Delsarte–Yudin bounds for 77 pure states on ℂP⁶ with the Riesz repulsion 1/r⁵

N = 77 pure states of a system with 7 levels act as classical particles. Unit vectors x and y have the distance r = √(1 − |⟨x,y⟩|²). The energy E sums 1/r⁵ over all 2926 pairs, and E₀ is its minimum.

Bounds are rounded outwards (lower ones down, upper ones up). Gaps come from the printed bounds, and shares of the gap are rounded so that they add up.

With t = |⟨x,y⟩|², a pair has f(t) = 1/(1 − t)^(5/2). The zonal polynomials of ℂP⁶ are P₁ = (7t − 1)/6, P₂ = (36t² − 16t + 1)/21, P₃ = (165t³ − 135t² + 27t − 1)/56, P₄ = (715t⁴ − 880t³ + 330t² − 40t + 1)/126, … By the addition theorem, each structure factor S_k = 1 + (2/77) Σ_pairs P_k(t) is a sum of squares. For h = Σ c_k P_k,
E = 2964.5 c₀ − 38.5 h(1) + Σ_pairs (f − h) + 38.5 Σ_(k≥1) c_k S_k,
so E₀ ≥ 2964.5 c₀ − 38.5 h(1) if h ≤ f and c₁, c₂, … ≥ 0.

Where should h touch f? The uniform moments are ⟨t^j⟩ = 1/7, 1/28, 1/84, … If S₁ to S_m vanished, a particle's 76 partners would have Σ t^j = 77⟨t^j⟩ − 1 = 10, 7/4, −1/12, … up to j = m. Rule m, the Gauss or Radau quadrature for these sums, puts w partners at each root t of a polynomial. As f's derivatives are nonnegative, its Hermite interpolant there is an h ≤ f. Each has c_k ≥ 0, and proves E₀ ≥ 38.5 Σ w f. The last column is the rule's own 1 + Σ w P_(m+1)(t), which no real configuration can make negative. All entries are calculated from the unrounded t and w.
m | polynomial | t (w) | f(t) | lower bound | S_(m+1)
1 | 38t − 5 | 5/38 (76) | 1.423 | 4163 | −0.74
2 | t(40t − 7) | 0 (18.86), 7/40 (57.14) | 1.000, 1.618 | 4284.6 | 1.1
At m = 3, 144t² + 104t − 17 has a root outside (0, 1). Rule 2 has S₄ = 1.2, S₅ = 0.82, S₆ = 1.1, S₇ = 0.97, S₈ = 1.0, and nothing negative up to k = 14, so by duality those degrees add nothing.

For an explicit h of degree 2, round the nodes to 0, 0.18, 0.18 (doubled where h is tangent). Calculated unrounded and shown to 4 decimals, f's divided differences are
order 0: 1, 1.6423, 1.6423
order 1: 3.5686, 5.0072
order 2: 7.992
h = 1 + 3.5686t + 7.992t(t − 0.18)
= 1 + 2.13t + 7.992t²
= 1.5897 + 4.8703 P₁ + 4.662 P₂.
Here f − h = t(t − 0.18)² f⁽³⁾(ξ)/6 ≥ 0, h(1) = 11.122 and E₀ ≥ 4284.

The best of 394 numerical descents has, numerically, 77 inequivalent sites, with t from 4×10⁻⁶ to 0.272. Its verified energy gives 4284.6 ≤ E₀ ≤ 4299.1. Random positions average 5016.0, so the correlation energy (the amount that the upper bound saves) is 716.9. Relative to the correlation energy, the gap is 19% at degree 1 and 2.0% at 2.

Of the remaining gap of 14.5, Σ (f − h) supplies 92.5% (all shares are uncertified, and from unrounded values). Here the trial's pairs are assigned to the relaxed optimum's nearest shell in t:
r | partners, relaxed | partners, trial | share of gap
0.908 | 57.1 | 53.01 | 57.0%
1.000 | 18.9 | 22.99 | 35.5%
The S_k supply 7.5%. Forbidding P_k at degree 2 adds the last column to the relative gap. A 0 means zero within the solvers' tolerance.
k | c_k | relaxed S_k | trial S_k | share of gap | loss
1 | 4.84 | 0 | 0.00011 | 0.1% | 190%
2 | 4.58 | 0 | 0.0060 | 7.4% | 17%

No slack term can exceed the gap, so a ground state has every r ≥ 0.54 (by interval bounds on the last f − h; the trial's least is 0.853) and S₁ ≤ 14.5/(38.5c₁) ≤ 0.078.